Making a bootstrap see the offset charge of a loop of three Josephson junctions

Superconducting islands 1 and 2 and the ground, 0, are joined by the junctions 1–0, 1–2 (flux phase π) and 2–0 (area 0.5). A junction of the default area, 1, has capacitance C and Josephson energy 1, in units of e²/2C. A further capacitance 0.5C joins each of 1–0 and 2–0. H = 4(n − g)ᵀc⁻¹(n − g) + V, where c is the capacitance matrix in units of C, nⱼ = −i ∂/∂φⱼ counts Cooper pairs, with no cut-off, the offset charges are g = (0.5, 0.5), and
  V = −cos φ₁ − 0.5 cos φ₂ + cos(φ₁ − φ₂).
Bound the ground energy E₀.

Bounds, including those on the charging energy, ε and the shift, are rounded outwards (lower ones down, upper ones up). Gaps and percentages come from the printed numbers.

Here c = [2.5, −1; −1, 2], so the charging energy at g = 0 is 2n₁² + 2n₁n₂ + 2.5n₂². With the offsets it is 2n₁² + 2n₁n₂ + 2.5n₂² − 3n₁ − 3.5n₂ + 1.625. With uⱼ = exp(iφⱼ), n − g has the same commutators as n, so squares alone can't prove more than the ground energy at g = 0. But charges are integers, which makes each of these products P nonnegative:
  n₁(n₁ − 1), n₂(n₂ − 1), (n₁ + n₂ − 1)(n₁ + n₂ − 2), (n₁ − n₂)(n₁ − n₂ − 1)

Subtracting
  1.8n₂(n₂ − 1)
leaves the charging energy 2n₁² + 2n₁n₂ + 0.7n₂² − 3n₁ − 1.7n₂ + 1.625, which is at least 0.45 for all real n. Its offset can only raise the energy, so E₀ ≥ 0.45 + min ε, where ε is the local energy of any exp F under 2n₁² + 2n₁n₂ + 0.7n₂² + V. Take
  F = 0.32 cos φ₁ + 0.12 cos φ₂ − 0.63 cos(φ₁ − φ₂)
  ∂₁F = −0.32 sin φ₁ + 0.63 sin(φ₁ − φ₂)
  ∂₂F = −0.12 sin φ₂ − 0.63 sin(φ₁ − φ₂)
  ε = −0.246355 − 0.38268 cos φ₁ − 0.2144 cos φ₂ + 0.1024 cos 2φ₁ + 0.0384 cos(φ₁ + φ₂) + 0.5206 cos(φ₁ − φ₂) + 0.00504 cos 2φ₂ − 0.2016 cos(2φ₁ − φ₂) + 0.02268 cos(φ₁ − 2φ₂) + 0.138915 cos(2φ₁ − 2φ₂)
A sum of squares proves ε ≥ −0.74, so E₀ ≥ −0.29. On the charge states (0, 0), (0, 1), (1, 0), (1, 1), (2, 0),
  H = [1.625, −0.25, −0.5, 0, 0; −0.25, 0.625, 0.5, −0.5, 0; −0.5, 0.5, 0.625, −0.25, −0.5; 0, −0.5, −0.25, 1.625, 0.5; 0, 0, −0.5, 0.5, 3.625],
and the vector (0.17, −0.94, 1, −0.19, 0.17) gives E₀ ≤ 0.037.

Level L imposes ⟨O†O⟩ ≥ 0 on products of up to L of V's exponentials, or up to L − 1 and one charge, and ⟨O†PO⟩ ≥ 0 on products of up to L − 1. The duals are checked exactly. The gap is the distance to the best upper bound, relative to the shift E₀(g) − E₀(0) ≈ 0.320.

L | free moments | lower bound without P | with P | gap | seconds
1 | 20 | −0.54 | −0.27 | 0.69 | 0.03
2 | 98 | −0.3745 | −0.0584 | 0.029 | 0.5
3 | 248 | −0.36935 | −0.04944 | 0.0012 | 7

A trial state with all |nⱼ| ≤ 15 gives E₀ ≤ −0.04905. At g = 0, the last bound without P and a similar trial state put E₀(0) in [−0.36935, −0.36922], so the shift lies in [0.31978, 0.32030]. At level 2 the heaviest term with P is about 1.2 O†PO, with P = n₂(n₂ − 1) and O ≈ 1 + 0.1u₁ + 0.1u₁⁻¹ + 0.1u₁u₂⁻¹ + 0.1u₁⁻¹u₂, rounded to tenths and without any smaller terms.

kept at level 2 (selected cases) | lower bound | part of the full gain
no P | −0.3745 | 0%
only ⟨P⟩ ≥ 0 | −0.1360 | 75.5%
only single islands' P | −0.0584 | 100%
only P = n₁(n₁ − 1) | −0.2193 | 49.1%
only P = n₂(n₂ − 1) | −0.0859 | 91.3%
only P = (n₁ + n₂ − 1)(n₁ + n₂ − 2) | −0.3745 | 0%
everything | −0.0584 | 100%

The last optimum without P has ⟨n⟩ = g, and its least ⟨P⟩ is ⟨n₂(n₂ − 1)⟩ = −0.20, which no integer charge allows.

As the first offset varies, with the products P shifted to follow it:

g₁ | E₀, from level 2 and a trial state
0 | [0.081, 0.113]
0.1 | [0.051, 0.074]
0.2 | [0.0007, 0.020]
0.3 | [−0.035, −0.019]
0.4 | [−0.054, −0.041]